Blume–Capel model on the hcp lattice, with J₁, J₁′, J₂, J₃, h and D

The infinite hcp lattice consists of the integer points (x, y, z) with x − y ≡ 0 mod 3 for even z and x − y ≡ 1 mod 3 for odd z, with metric R² = x² + xy + y² + 2z². Each site has a spin S = 0 or ±1, and H = Σ J SᵢSⱼ + Σ D Sᵢ² − Σ h Sᵢ, counting each pair once, with couplings labelled by symmetry class.

class | R² | example | pairs per site
1 | 3 | (0,0,0) to (1,1,0), Δz = 0 | 3
1′ | 3 | (0,0,0) to (1,0,1), Δz = ±1 | 3
2 | 6 | (0,0,0) to (0,2,1) | 3
3 | 8 | (0,0,0) to (0,0,2) | 1

Bound the ground-state energy per site, E₀, for (J₁, J₁′, J₂, J₃, h, D) = (5, 2, −2, −1, 17, 8), (5, 5, 1, 1, 49, 9), (10, 7, 4, 2, 41, 27) and (4, −1, 1, 1, 13, −1).

With spatial averages M = ⟨S⟩, Q = ⟨S²⟩ and C = ⟨SᵢSⱼ⟩, the energy per site is E = 3J₁C₁ + 3J₁′C₁′ + 3J₂C₂ + J₃C₃ − hM + DQ. An inequality that holds in every state of a small cluster can be averaged over all the cluster's symmetry images. That makes it a linear constraint on these moments in any configuration, periodic or not. Below, a, b, c, … are the values on a cluster's sites, in order, and brackets give the classes of their pairs. Each step adds a constraint that the last optimum violates, and minimizes E again. The steps were picked from a wider search, with the final certificate known.

For (5, 2, −2, −1, 17, 8), E = −17M + 8Q + 15C₁ + 6C₁′ − 6C₂ − C₃. Term by term, E ≥ −45 at the moments (M, Q, C₁, C₁′, C₂, C₃) = (1, 0, −1, −1, 1, 1).
On the site a (0,0,0), the integer N = a has ⟨N⟩ = M and ⟨N²⟩ = Q, so N(N−1) ≥ 0 gives L₁ = −M + Q ≥ 0. It was −1 at the last optimum; now linear programming gives E ≥ −37 at (1, 1, −1, −1, 1, 1).
On (0,0,0), (1,1,0) [in class 1], (a+b)(a+b−1) ≥ 0 gives L₂ = −M + Q + C₁ ≥ 0. It was −1; now E ≥ −22 at (1, 1, 0, −1, 1, 1).
On (0,0,0), (1,0,1) [in class 1′], (a+b)(a+b−1) ≥ 0 gives L₃ = −M + Q + C₁′ ≥ 0. It was −1; now E ≥ −20 at (0, 1, −1, −1, 1, 1).
On the regular tetrahedron a (2,−1,0), b (0,0,0), c (1,1,0), d (1,0,1) [ab, ac, bc in class 1; ad, bd, cd in 1′], N = a+b+c+d has ⟨N⟩ = 4M and ⟨N²⟩ = 4Q + 6C₁ + 6C₁′, so (N−1)(N−2) ≥ 0 gives L₄ = 1 − 6M + 2Q + 3C₁ + 3C₁′ ≥ 0. It was −3; now E ≥ −14 at (0, 1, −1, 0, 1, 1).
On the square a (0,0,0), b (1,1,0), c (−1,1,1), d (0,2,1) [ab, cd in 1; ac, bd in 1′; ad, bc in 2], N = c+d−a−b has ⟨N⟩ = 0 and ⟨N²⟩ = 4Q + 4C₁ − 4C₁′ − 4C₂, so N(N−1) ≥ 0 gives L₅ = Q + C₁ − C₁′ − C₂ ≥ 0. It was −1; now E ≥ −23/2 at (−1/2, 1, −1, −1, 1, 1).
On the regular tetrahedron a (2,−1,0), b (0,0,0), c (1,1,0), d (1,0,1), add these lines, whose means follow the arrows:
  −(a + b + c + d) → −4M
  ab + ac + bc → 3C₁
  ad + bd + cd → 3C₁′
Over 3⁴ states the least sum is −2, so L₆ = 2 − 4M + 3C₁ + 3C₁′ ≥ 0. It was −2; now E ≥ −54/7 at (1/14, 4/7, −1/14, −1/2, 1, 1).
On (0,0,0), (0,0,2) [in class 3], (a−b)(a−b−1) ≥ 0 gives L₇ = Q − C₃ ≥ 0. It was −3/7; now E ≥ −15/2 at (1/2, 1, 0, 0, 1, 1).
The certificate is E + 15/2 = (3/2)L₄ + (9/2)L₅ + 2L₆ + (1/2)L₇ + (3/2)(1 − C₂) + (1/2)(1 − C₃), in which no term is negative. From above, a search of periodic cells suggests S = −1 at (0,0,0), (0,2,1); otherwise S = +1, with periods (0,0,2), (2,2,0), (−2,4,0) (8-site cell). Per cell SᵢSⱼ sums to 0 over 24, 0 over 24, 24 over 24 and 8 over 8 pairs, which matches the optimum, so E₀ = −15/2.
Relative to the ordering energy (a uniformly random configuration’s energy minus this one’s), 16/3 + 15/2 = 77/6, the gap went 292%, 230%, 113%, 97%, 51%, 31%, 1.7%, 0, and dropping one constraint reopens it to 12% (L₄), 35% (L₅), 31% (L₆) or 1.7% (L₇). For general couplings the multipliers are (h − 2J₁ − 2J₁′)/2 on L₄, (3J₁ − 3J₁′)/2 on L₅, (3J₁ + 3J₁′ − h)/2 on L₆, (J₁ + 7J₁′ − 2h + 2D)/2 on L₇, (3J₁′ − 3J₁ − 6J₂)/2 on (1 − C₂) and (2h − J₁ − 7J₁′ − 2J₃ − 2D)/2 on (1 − C₃). Varying h alone, the proof holds for 33/2 ≤ h ≤ 35/2.

For (5, 5, 1, 1, 49, 9), E = −49M + 9Q + 15C₁ + 15C₁′ + 3C₂ + C₃. With L₁ to L₇, E ≥ −29 at (1, 1, 0, 1, −1, −1).
On the sites of L₇, −a − b + ab ≥ −1 in all 3² states, so L₈ = 1 − 2M + C₃ ≥ 0. It was −2; now E ≥ −27 at (1, 1, 0, 1, −1, 1).
On (0,0,0), (1,1,0), (−1,2,0) [all pairs in class 1], (a+b+c−1)(a+b+c−2) ≥ 0 gives L₉ = 2 − 9M + 3Q + 6C₁ ≥ 0. It was −4, but (1, 1, 2/3, 1/3, −1, 1) still reaches −27.
On the sites of L₄, N = a+b+c+d has ⟨N⟩ = 4M and ⟨N²⟩ = 4Q + 6C₁ + 6C₁′, so (N−2)(N−3) ≥ 0 gives L₁₀ = 3 − 10M + 2Q + 3C₁ + 3C₁′ ≥ 0. It was −2; now E ≥ −37/2 at (1/2, 1, −1/12, 1/12, −1, 0).
On the triangular bipyramid a (1,0,−1), b (2,−1,0), c (0,0,0), d (1,1,0), e (1,0,1) [bc, bd, cd in 1; ab, ac, ad, be, ce, de in 1′; ae in 3], N = a+b+c+d+e has ⟨N⟩ = 5M and ⟨N²⟩ = 5Q + 6C₁ + 12C₁′ + 2C₃, so (N−2)(N−3) ≥ 0 gives L₁₁ = 6 − 25M + 5Q + 6C₁ + 12C₁′ + 2C₃ ≥ 0. It was −1; now E ≥ −91/5 at (3/5, 1, 1/15, 4/15, −1, 1/5).
On the regular octahedron a (0,0,0), b (1,1,0), c (−1,2,0), d (1,0,1), e (−1,1,1), f (0,2,1) [ab, ac, bc, de, df, ef in 1; ad, ae, bd, bf, ce, cf in 1′; af, be, cd in 2], N = a+b+c+d+e+f has ⟨N⟩ = 6M and ⟨N²⟩ = 6Q + 12C₁ + 12C₁′ + 6C₂, so (N−3)(N−4) ≥ 0 gives L₁₂ = 2 − 7M + Q + 2C₁ + 2C₁′ + C₂ ≥ 0. It was −23/15; now E ≥ −68/5 at (3/5, 3/5, 4/15, 1/3, 2/5, 1/5).
The certificate is E + 68/5 = (1/5)L₈ + (2/5)L₉ + (7/5)L₁₀ + (2/5)L₁₁ + 3L₁₂. Take S = 0 where 2x − z ≡ 0, 1 mod 5; otherwise S = +1 (10-site cell). Per cell SᵢSⱼ sums to 8 over 30, 10 over 30, 12 over 30 and 2 over 10 pairs, which matches the optimum, so E₀ = −68/5.
Relative to the ordering energy, 6 + 68/5 = 98/5, the gap went 79%, 68%, 68%, 25%, 23%, 0, and dropping one constraint reopens it to 2.0% (L₈), 2.0% (L₉), 3.6% (L₁₀), 2.0% (L₁₁) or 23% (L₁₂). The simpler choice of S = +1 where y + 2z ≡ 0, 1 mod 4; otherwise S = 0 (8-site cell) has moments (1/2, 1/2, 1/6, 1/6, 1/3, 1/2), so the certificate's nonzero term is L₈ = 1/2, and it lies (1/5)·(1/2) = 1/10 above the lower bound.

For (10, 7, 4, 2, 41, 27), E = −41M + 27Q + 30C₁ + 21C₁′ + 12C₂ + 2C₃. With L₁ to L₁₂, E ≥ −24 at (−1, 0, −1, −1, −1, −1).
On (0,0,0), (1,1,0), (1,0,1) [ab in 1; ac, bc in 1′], (a+b+c)(a+b+c−1) ≥ 0 gives L₁₃ = −3M + 3Q + 2C₁ + 4C₁′ ≥ 0. It was −3; now E ≥ −295/16 at (1/32, 17/32, −1/2, −1/8, −1, −15/16).
On (0,0,0), (0,2,1) [in class 2], (a+b)(a+b−1) ≥ 0 gives L₁₄ = −M + Q + C₂ ≥ 0. It was −1/2; now E ≥ −129/8 at (−7/16, 9/16, −1, −1/4, −1, −1).
On the sites of L₉, (a+b+c)(a+b+c−1) ≥ 0 gives L₁₅ = −M + Q + 2C₁ ≥ 0. It was −1; now E ≥ −9 at (0, 2/3, −1/3, −1/3, −2/3, −1).
On the sites of L₇, (a+b)(a+b−1) ≥ 0 gives L₁₆ = −M + Q + C₃ ≥ 0. It was −1/3, but (−1/4, 3/4, −1/2, −1/2, −1, −1) still reaches −9.
On the sites of L₁₂, N = a+b+c+d+e+f has ⟨N⟩ = 6M and ⟨N²⟩ = 6Q + 12C₁ + 12C₁′ + 6C₂, so (N−1)(N−2) ≥ 0 gives L₁₇ = 1 − 9M + 3Q + 6C₁ + 6C₁′ + 3C₂ ≥ 0. It was −7/2; now E ≥ −7/3 at (1/6, 1/6, 0, 0, 0, 0).
The certificate is E + 7/3 = 3L₃ + L₁₃ + 5L₁₄ + 7L₁₅ + 2L₁₆ + (7/3)L₁₇. Take S = +1 where 2x − z ≡ 0 mod 6; otherwise S = 0 (6-site cell). Per cell SᵢSⱼ sums to 0 over 18, 0 over 18, 0 over 18 and 0 over 6 pairs, which matches the optimum, so E₀ = −7/3.
Relative to the ordering energy, 18 + 7/3 = 61/3, the gap went 107%, 79%, 68%, 33%, 33%, 0, and dropping one constraint reopens it to 3.3% (L₁₃), 13% (L₁₄), 20% (L₁₅), 7.0% (L₁₆) or 33% (L₁₇). Dropping just L₃ costs nothing. As C₃ = −2L₃ + (1/2)L₁₃ − (1/2)L₁₅ + L₁₆, any configuration within ε of E₀ has −(2/3)ε ≤ C₃ ≤ (1/2)ε.

For (4, −1, 1, 1, 13, −1), E = −13M − Q + 12C₁ − 3C₁′ + 3C₂ + C₃. With L₁ to L₁₇, E ≥ −44/3 at (1/3, 1, −1/3, 1, −2/3, −1/3).
On the sites of L₆, add:
  d − (a + b + c) → −2M
  ab + ac + bc → 3C₁
  −(ad + bd + cd) → −3C₁′
Over 3⁴ states the least sum is −2, so L₁₈ = 2 − 2M + 3C₁ − 3C₁′ ≥ 0. It was −8/3; now E ≥ −43/4 at (0, 1, −5/12, 1/4, −1, −1).
On the triangular bipyramid a (1,0,−1), b (2,−1,0), c (0,0,0), d (1,1,0), e (1,0,1), add:
  bc + bd + cd → 3C₁
  −(ab + ac + ad + be + ce + de) → −6C₁′
  ae → C₃
Over 3⁵ states the least sum is −2, so L₁₉ = 2 + 3C₁ − 6C₁′ + C₃ ≥ 0. It was −7/4; now E ≥ −59/6 at (5/12, 1, −1/6, 2/9, −7/36, −1/6).
On a (0,0,0), b (1,1,0), c (−1,2,0), d (1,0,1), e (0,2,1), add:
  −2(a + b + c + d + e) → −10M
  ab + ac + bc + de → 4C₁
  ad + bd + be + ce → 4C₁′
  ae + cd → 2C₂
Over 3⁵ states the least sum is −4, so L₂₀ = 2 − 5M + 2C₁ + 2C₁′ + C₂ ≥ 0. It was −1/6; now E ≥ −29/3 at (1/3, 1, −1/3, 1/9, 1/9, −1/3).
The certificate is E + 29/3 = (2/3)L₁₇ + L₁₈ + L₁₉ + L₂₀ + 3(1 − Q). Take S = −1 where y + z ≡ 0 mod 3; otherwise S = +1 (6-site cell). Per cell SᵢSⱼ sums to −6 over 18, 2 over 18, 2 over 18 and −2 over 6 pairs, which matches the optimum, so E₀ = −29/3.
Relative to the ordering energy, −2/3 + 29/3 = 9, the gap went 56%, 12%, 1.9%, 0, and dropping one constraint reopens it to 10% (L₁₇), 7.4% (L₁₈), 12% (L₁₉) or 1.9% (L₂₀). For general couplings the multipliers are (3J₁ + 3J₁′ − 12J₂ + 3J₃)/2 on L₁₅, (3J₁ − J₁′ + 26J₂ − 5J₃ − 2h)/12 on L₁₇, 2J₂ − J₁′ − 2J₃ on L₁₈, J₃ on L₁₉, (J₁′ + 5J₃ + 2h − 3J₁ − 14J₂)/4 on L₂₀ and (9J₁ + 5J₁′ + 2J₂ + J₃ − 2h − 4D)/4 on (1 − Q). Varying h alone, the proof holds for 11 ≤ h ≤ 17.

The searches whose results were kept took 0.7 s.